Bound states of a tree with one attractive vertex and three leads

The wires are AB, BC, CD, CE, EF, FG, GH of length 1. Half-infinite leads start at C (two of them) and H. A continuous ψ has the energy ∫ψ′² + Σαψ(vertex)², with α = −1/2 at C; α = 0 at A and D; α = 1 at B and H; α = 2 at E and G; α = 3 at F. Count the levels λ = −κ² below the continuum, and bound them.

Bounds on λ and κ are rounded outwards (lower ones down, upper ones up).

For given vertex values, named after the vertices, the least energy is approached with ψ linear on the wires and nearly constant on the leads:

A² + 3B² + 5C²/2 + D² + 4E² + 5F² + 4G² + 2H² − 2AB − 2BC − 2CD − 2CE − 2EF − 2FG − 2GH
= (A − B)² + 2(B − C/2)² + (D − C)² + (C − E)² + 3(E − F/3)² + (14/3)(F − 3G/14)² + (53/14)(G − 14H/53)² + (92/53)H².

No square is negative, so nothing lies below zero.

Cutting every wire at its midpoint lowers all levels, and forcing ψ = 0 at a vertex's neighbours raises the lowest. Either way, each attractive vertex is left at the centre of a star, whose κ solves one equation.

vertex | cut star | pinned star
C | κ[2 + 3 tanh(κ/2)] = 1/2, κ ≤ 0.216 | unbound: Σ1/ℓ = 3 ≥ 1/2

So the stars only exclude levels below −0.0467.

With R the inverse of the zero-energy form's matrix, changing one α by −1/Rᵥᵥ makes that form singular, and a level passes through zero.

vertex | α | Rᵥᵥ | the count becomes
A | 0 | 677/368 | 1 for α < −368/677 ≈ −0.544
B | 1 | 309/368 | 1 for α < −59/309 ≈ −0.191
C | −1/2 | 125/92 | 1 for α < −309/250 ≈ −1.24
D | 0 | 217/92 | 1 for α < −92/217 ≈ −0.424
E | 2 | 33/92 | 1 for α < −26/33 ≈ −0.788
F | 3 | 21/92 | 1 for α < −29/21 ≈ −1.38
G | 2 | 7/23 | 1 for α < −9/7 ≈ −1.29
H | 1 | 53/92 | 1 for α < −39/53 ≈ −0.736